The saturation field of the periodic Anderson model on the CdSO₄ net

Spin-½ electrons move on an infinite three-dimensional lattice with sites A and B in each cell. Each site i also has a second orbital, labelled i′. Each cell's bonds, with the far end's cell offset in brackets, are of two types:
  α: A–B, B–A(0,0,1)
  β: A–A(1,0,0), B–B(0,1,0)
Each site has four bonds.

  H = −Σ_bonds t T_ij + Σ_sites [U₂ d_i′ + ε′ n_i′ − v T_ii′],

with T_ij = Σ_σ (c†_iσ c_jσ + h.c.), n_i = n_i↑ + n_i↓ and d_i = n_i↑ n_i↓. Here t = 1, U₂ = 2, ε′ = −0.5 and v = 2. There are n = 2 electrons per site, or 4 per cell. A field adds −ω times the total Sᶻ. What is the least ω = ω_c at which the state with all spins up is a ground state?

Bounds are rounded outwards (lower ones down, upper ones up), and Lanczos's values of Δ up. Percentages come from the printed bounds.

A lower bound on ω_c. The polarized state cannot hop, and is an eigenstate of H with energy −0.5 per site. If one flipped spin changes H by Δ, a dilute gas of them wins for ω < −Δ. Apply 3 S⁻_A − S⁻_A′ − 3 S⁻_B + S⁻_B′, summed over the cells R with phase exp(ik·R) at k = (π, π, 0). Lanczos's recursion from this state has the diagonal elements 0, 8/17, ≈0.27790, ≈0.60498, ≈−0.53815 and squared couplings 27.2, 26846/1445, ≈23.009, ≈21.676. Numbers marked ≈ are rounded from exact fractions, which the later steps use. Two vectors give Δ = 4/17 − √(16/289 + 27.2) ≤ −4.9853, and further ones −6.4781, −7.2762 and −7.8156.
A larger basis has every configuration, up to translation, that H reaches in a few steps from a flip within one site. With 112 of them, the lowest Δ is about −5.848 at k = (0, 0, π/2), −5.385 at (0, 0, π), −6.364 at (0, π/2, 0), −6.768 at (0, π, 0), −6.675 at (0, π, π/2), −7.045 at (π, π, 0) and −6.909 at (π, π, π/2). At k = (π, π, 0) the proved bounds are:
steps | configurations | ω_c is at least
1 | 32 | 5.9304
2 | 112 | 7.0454
3 | 316 | 7.7368
4 | 724 | 8.2955
The flip can also fall apart. A hole at k = (π, π, 0) changes H by at most −4.7603, and a distant down electron at k = (0, 0, 0) by at most −4.6503, so ω_c ≥ 9.4106, which is better.

An upper bound. Spread the terms of one cell of H − ωSᶻ − μ Σ (n_i + n_i′) over equivalent places in a cluster operator h, or in several (I, II, …). The whole is then a positive sum of symmetric copies of these, so if all spins up is lowest in each, it is an exact ground state. The table has the least ω for which this was proved, with each type of term's total shared equally and with the shares optimized. In equal sharing, each of several clusters counts once for every symmetric copy that it has per cell. All sites are equivalent. Sites are named by position, so B100 is site B of cell (1,0,0).
row | sites | bonds | equal weights | optimized | excess over 9.4106 | seconds
(a) | A000 B000; A000 A100 | 1α; 1β | 9.426 | 9.426 | 0.16% | 0.1
(b) | A000 B000 B010 | 1α 1β | 9.854 | 9.421 | 0.11% | 0.4
(c) | A000 B000 A010 B010 | 2α 1β | 10.911 | 9.419 | 0.089% | 15
(d) | A000 B000 A001 B010 | 2α 1β | 11.039 | 9.419 | 0.089% | 14

Row (a), with sites numbered from 1 as listed, has bonds α 12 in I and β 12 in II. At ω = 9.43 and μ = 0.05, take
  h on I = −2(T_11′ + T_22′)/2 − 2 T_12 + 2(d_1′ + d_2′)/2 − 0.55(n_1′ + n_2′)/2 − 0.05(n_1 + n_2)/2 − 9.43(Sᶻ_1 + Sᶻ_2)/2 − 9.43(Sᶻ_1′ + Sᶻ_2′)/2.
  h on II = −2(T_11′ + T_22′)/2 − 2 T_12 + 2(d_1′ + d_2′)/2 − 0.55(n_1′ + n_2′)/2 − 0.05(n_1 + n_2)/2 − 9.43(Sᶻ_1 + Sᶻ_2)/2 − 9.43(Sᶻ_1′ + Sᶻ_2′)/2.
All spins up has −10.03 and −10.03. With Sᶻ lower by ½, 1, 3/2, … the lowest levels exceed that by about 0.002, 0.002, 2.13, 4.18, 6.84, 9.43, 14.15, 18.86 on I; 0.002, 0.002, 2.13, 4.18, 6.84, 9.43, 14.15, 18.86 on II. So ω_c ≤ 9.43. The table's 9.426 has a separate certificate, not shown, with less rounded coefficients.

Rows (c) and (d) tie for best, and equal weights reach only 9.426. Result: 9.4106 ≤ ω_c ≤ 9.419. So no larger complex can lie more than 0.0084 per flip below the best of the trial states. The upper bound comes from row (c), by a separate certificate that is not shown.